One qubit and two modes with transverse and rotating-wave coupling

With Pauli matrices X, Y, Z and untruncated oscillators a and b, in units of a's quantum,
H = 0.5Z + a†a + 0.5b†b + 0.6X(a + a†) + [(0.4X − 0.4iY)b† + h.c.].
Bound the ground energy E from below, by sums of squares and by constraints on the ground state's moments.

Bounds are rounded outwards (lower ones down, upper ones up). Gaps and percentages come from the printed numbers, unless stated otherwise.

H is real and commutes with Z(−1)^(a†a + b†b). A Ritz state with up to 10 quanta gives E ≤ −0.8492022, which is S ≈ 0.349 below the uncoupled level at −0.500. Dropping the squares A†A with A = 0.6X + a and 0.5A†A with A = 0.8X − 0.8iY + b leaves −1 − 0.14Z, so E ≥ −1.1400, a gap of 0.83 S.

Any other squares A†A may be dropped too, if what remains acts on the qubit alone. Letting A combine a, a†, b, b† and qubit operators of the same symmetry gives −1.0136, closing 43% of that gap. Further terms in A, the best pair first:
Zb and Zb†: −0.8708, 93% closed (in their place, the pair with Za would reach about −0.9179).
Za and Za†: −0.8662, 94% closed.

Pruned and rounded, such a certificate is H = R + Σ Qᵢⱼvᵢ†vⱼ, with Q positive semidefinite and given by its lower triangle:
v = (X, iY, a, a†, b, b†, Za, Zb, Zb†),
Q = [0.431; −0.223, 0.361; 0.258, −0.033, 0.484; 0.074, −0.062, 0, 0.022; 0.072, −0.012, −0.009, 0.013, 0.039; 0.063, 0.01, −0.008, 0.013, 0.032, 0.033; −0.029, 0.268, 0, 0, −0.004, 0.047, 0.494; −0.285, 0.286, −0.009, −0.088, −0.027, −0.032, −0.004, 0.396; 0.093, −0.021, 0.041, 0.013, 0.032, 0.027, −0.005, −0.032, 0.032].
Expanding reproduces H's terms with oscillators, for example:
Xa: 0.258 + 0.074 + 0.268 = 0.6
Xb: 0.072 + 0.063 + 0.286 − 0.021 = 0.4
iYb: 0.285 + 0.093 + 0.012 + 0.01 = 0.4
a†a: 0.484 + 0.022 + 0.494 = 1
b†b: 0.039 + 0.033 + 0.396 + 0.032 = 0.5
iYa: 0.029 + 0.033 − 0.062 = 0
ab: −0.008 + 0.013 − 0.005 = 0
b†a: −0.009 + 0.013 − 0.004 = 0
b²: 0.032 − 0.032 = 0
Zab: 0.041 − 0.088 + 0.047 = 0
What remains is R = −0.879, so E ≥ −0.879. This short version closes 90% of the first gap.

Allowing every A that is linear in the oscillators is the same as minimizing ⟨H⟩ over moments of degree 2 with all ⟨A†A⟩ ≥ 0, and gives −0.8662. An eigenstate also has ⟨[H, O]⟩ = 0, which that optimum violates. Of the most violated cases, these four gain most, with shares from unrounded bounds:
[H, Xa] = −0.6 − Xa + iYa + 0.8(Zab − Zb†a) has the mean 0.079. Imposed alone, it closes 17% of what is left.
[H, Xb] = −0.4 − 0.4Z − 0.5Xb + iYb + 0.8(Zb² − Zb†b) has the mean 0.051. Imposed alone, it closes 4.0% of what is left.
[H, iYa] = −0.6Z + Xa − iYa − 1.2(Za² + Za†a) − 0.8(Zab + Zb†a) has the mean −0.055. Imposed alone, it closes 1.9% of what is left.
[H, iYb] = −0.4 − 0.4Z + Xb − 0.5iYb − 1.2(Zab + Za†b) − 0.8(Zb² + Zb†b) has the mean −0.042. Imposed alone, it closes 1.0% of what is left.
A ground state has ⟨O†[H, O]⟩ ≥ 0 as well, since O cannot lower its energy. The cases that limit the fourth moments are
O = a²: ⟨1.2Xa†²a + 2a†²a²⟩ ≤ 0.
O = ab: ⟨0.4Xa†b†a − 0.4iYa†b†a + 0.6Xa†b†b + 1.5a†b†ab⟩ ≤ 0.
O = b²: ⟨0.8Xb†²b − 0.8iYb†²b + b†²b²⟩ ≤ 0.

In the table O runs over the products whose commutator fits the degree, and ⟨Oᵢ†[H, Oⱼ]⟩ is a positive matrix.
constraints | moments | lower bound | gap/S | time
degree 2: squares | 17 | −0.8662 | 0.049 | 10 ms
and [H, O] | 17 | −0.8616 | 0.036 | 20 ms
and O†[H, O] | 17 | −0.8616 | 0.036 | 20 ms
degree 4: squares alone | 75 | −0.8662 | 0.049 | 50 ms
and O†[H, O] for O = a², ab, b² | 75 | −0.84994 | 0.0021 | 40 ms
and [H, O] | 75 | −0.84967 | 0.0013 | 40 ms
and O†[H, O] | 75 | −0.8492044 | 6.3e-6 | 80 ms
Squares of degree 4 alone gain nothing, as their quartic terms cannot cancel. The solver's residuals are bounded with the ground state's ‖aᵏψ‖ ≤ 0.6ᵏ and ‖bᵏψ‖ ≤ 1.6ᵏ, which follow from taking those powers for O. Maximizing ⟨H⟩ under the last row's constraints gives E ≤ −0.824 with no trial state.

With ⟨H⟩ held below the Ritz bound, the sixth row encloses these moments of the equal mixture of ground states:
moment | first row's optimum (uncertified) | proved
⟨Z⟩ | −0.173 | [−0.235, −0.230]
⟨Xa⟩ | −0.502 | [−0.477, −0.474]
⟨Xb⟩ | −0.676 | [−0.617, −0.611]
⟨iYb⟩ | −0.344 | [−0.296, −0.290]
⟨a²⟩ | 0.301 | [0.2847, 0.2857]
⟨a†a⟩ | 0.272 | [0.253, 0.256]
⟨b†b⟩ | 0.733 | [0.613, 0.621]